A particle in a polyiamond of twelve triangles

·· ·· ▲A ▼B ▲C
▼D ▲E ▼F ▲G ▼H
▲I ▼J ▲K ▼L ··

These equilateral triangles of side 1 are joined along their common edges. Bound the lowest eigenvalue λ₁ of the continuum −∇² with hard walls. Where is the particle?

Bounds are rounded outwards (lower ones down, upper ones up), and the tabulated levels μ are rounded down. Gaps come from the printed bounds.

The area is 3√3, so Faber–Krahn gives λ₁ ≥ 3.496. Along the three lattice directions, chord lengths ℓ are at most (3, 3, 2) in E, F, G and H; (3, 2, 2) in A, B, C, J, K and L; (3, 2, 1) in D and I. Each chord costs at least π²/ℓ², |∇ψ|² is 2/3 of the three squared derivatives' sum, and no triangle has a smaller Σ1/ℓ² than the first, so λ₁ ≥ (2π²/3)(1/9 + 1/9 + 1/4) ≥ 3.107.

Crouzeix–Raviart functions are linear on each triangle and match only at edge midpoints. Their lowest level μ obeys μu = 16u − 4s, where s sums u over the other edges of an edge's two triangles. By Collatz–Wielandt, the largest s/u for any positive u on the 13 inner edges bounds μ from below:

edge | u | s | s/u ≤
AB | 29 | 71 + 18 = 89 | 3.069
AF | 71 | 29 + 98 + 93 = 220 | 3.099
BC | 18 | 29 + 25 = 54 | 3.000
CH | 25 | 18 + 58 = 76 | 3.040
DE | 58 | 98 + 81 = 179 | 3.087
EF | 98 | 71 + 58 + 81 + 93 = 303 | 3.092
EJ | 81 | 58 + 98 + 43 + 52 = 251 | 3.099
FG | 93 | 71 + 98 + 58 + 61 = 288 | 3.097
GH | 58 | 25 + 93 + 61 = 179 | 3.087
GL | 61 | 93 + 58 + 37 = 188 | 3.082
IJ | 43 | 81 + 52 = 133 | 3.094
JK | 52 | 81 + 43 + 37 = 161 | 3.097
KL | 37 | 61 + 52 = 113 | 3.055

So μ ≥ 16 − 4×251/81 = 292/81, from EJ. Liu's bound 1/λ₁ ≤ 1/μ + (0.1893h)² allows for what such functions miss on triangles of side h. With h = 1 it gives λ₁ ≥ 3.192. From above, take a continuous piecewise linear ψ with these values on the lattice with h = 1/2, where dots lie on the wall:

             ·   ·   ·
           ·   8   7   ·
 ·   ·   ·  13  15   8   ·
   ·   6  15  19  12   ·
     ·  12  17  13   ·
   ·   5  10   9   ·
 ·   ·   ·   ·   ·

With Σψ² = 2145 and Σψψ′ = 4780 over neighbouring pairs, λ₁ ≤ 32(6435 − 4780)/(6435 + 4780) ≤ 4.723. On finer meshes, the same two methods give:

h | edges | μ | lower | upper | gap/upper | time
1/2 | 62 | 4.1006 | 3.955 | 4.718 | 16% | 5 ms
1/4 | 268 | 4.240 | 4.200 | 4.421 | 5.0% | 9 ms
1/8 | 1112 | 4.285 | 4.274 | 4.340 | 1.5% | 20 ms
1/16 | 4528 | 4.299 | 4.296 | 4.317 | 0.49% | 0.1 s (also bounding λ₂ to λ₅)

Given λ₂ ≥ 8.18 from the last mesh, Lehmann–Goerisch with 1049 quartic functions narrows this to 4.306207 ≤ λ₁ ≤ 4.306257.

From the largest down, the probabilities in the best trial state, and in brackets those of the Crouzeix–Raviart eigenvector at h = 1 (both uncertified), are F 24.2% (24.4%), G 21.0% (16.3%), E 13.5% (20.5%), J 9.1% (11.7%), L 7.2% (5.2%), A 6.0% (6.1%), K 5.8% (4.2%), H 5.4% (4.0%), B 3.4% (1.2%), C 3.3% (0.9%), D 0.7% (3.5%) and I 0.4% (2.0%).